Delsarte–Yudin bounds for 72 pure states on ℂP⁵ with the Gaussian core exp(−2.5r²)

N = 72 pure states of a system with 6 levels act as classical particles. Unit vectors x and y have the distance r = √(1 − |⟨x,y⟩|²). The energy E sums exp(−2.5r²) over all 2556 pairs, and E₀ is its minimum.

Bounds are rounded outwards (lower ones down, upper ones up). Gaps come from the printed bounds, and shares of the gap are rounded so that they add up.

With t = |⟨x,y⟩|², a pair has f(t) = exp(2.5t − 2.5). The zonal polynomials of ℂP⁵ are P₁ = (6t − 1)/5, P₂ = (28t² − 14t + 1)/15, P₃ = (120t³ − 108t² + 24t − 1)/35, P₄ = (495t⁴ − 660t³ + 270t² − 36t + 1)/70, … By the addition theorem, each structure factor S_k = 1 + (1/36) Σ_pairs P_k(t) is a sum of squares. For h = Σ c_k P_k,
E = 2592 c₀ − 36 h(1) + Σ_pairs (f − h) + 36 Σ_(k≥1) c_k S_k,
so E₀ ≥ 2592 c₀ − 36 h(1) if h ≤ f and c₁, c₂, … ≥ 0.

Where should h touch f? The uniform moments are ⟨t^j⟩ = 1/6, 1/21, 1/56, … If S₁ to S_m vanished, a particle's 71 partners would have Σ t^j = 72⟨t^j⟩ − 1 = 11, 17/7, 2/7, … up to j = m. Rule m, the Gauss or Radau quadrature for these sums, puts w partners at each root t of a polynomial. As f's derivatives are nonnegative, its Hermite interpolant there is an h ≤ f. Each has c_k ≥ 0, and proves E₀ ≥ 36 Σ w f. The last column is the rule's own 1 + Σ w P_(m+1)(t), which no real configuration can make negative. All entries are calculated from the unrounded t and w.
m | polynomial | t (w) | f(t) | lower bound | S_(m+1)
1 | 71t − 11 | 0.155 (71) | 0.1209 | 309.05 | −1.4
2 | t(77t − 17) | 0 (21.18), 0.221 (49.82) | 0.08208, 0.1426 | 318.264 | 0.86
At m = 3, 56t² + 7t − 3 has a root outside (0, 1). Rule 2 has S₄ = 1.5, S₅ = 0.62, S₆ = 1.2, S₇ = 0.96, S₈ = 1.0, and nothing negative up to k = 14, so by duality those degrees add nothing.

For an explicit h of degree 2, round the nodes to 0, 0.2, 0.2 (doubled where h is tangent). Calculated unrounded and shown to 7 decimals, f's divided differences are
order 0: 0.082085, 0.1353353, 0.1353353
order 1: 0.2662514, 0.3383382
order 2: 0.3604339
h = 0.082085 + 0.2662514t + 0.3604339t(t − 0.2)
= 0.082085 + 0.1941646t + 0.3604339t²
= 0.1316093 + 0.3119847 P₁ + 0.1930896 P₂.
Here f − h = t(t − 0.2)² f⁽³⁾(ξ)/6 ≥ 0, h(1) = 0.6366836 and E₀ ≥ 318.21.

The best of 832 numerical descents has, numerically, 72 inequivalent sites, with t from 8×10⁻⁸ to 0.330. Its verified energy gives 318.264 ≤ E₀ ≤ 318.718. Random positions average 341.79, so the correlation energy (the amount that the upper bound saves) is 23.07. Relative to the correlation energy, the gap is 42% at degree 1 and 2.0% at 2.

Of the remaining gap of 0.454, Σ (f − h) supplies 94.1% (all shares are uncertified, and from unrounded values). Here the trial's pairs are assigned to the relaxed optimum's nearest shell in t:
r | partners, relaxed | partners, trial | share of gap
0.883 | 49.8 | 46.08 | 50.9%
1.000 | 21.2 | 24.92 | 43.2%
The S_k supply 5.9%. Forbidding P_k at degree 2 adds the last column to the relative gap. A 0 means zero within the solvers' tolerance.
k | c_k | relaxed S_k | trial S_k | share of gap | loss
1 | 0.315 | 0 | 6.1×10⁻⁵ | 0.2% | 470%
2 | 0.200 | 0 | 0.0036 | 5.7% | 40%

No slack term can exceed the gap, so a ground state has S₁ ≤ 0.454/(36c₁) ≤ 0.041.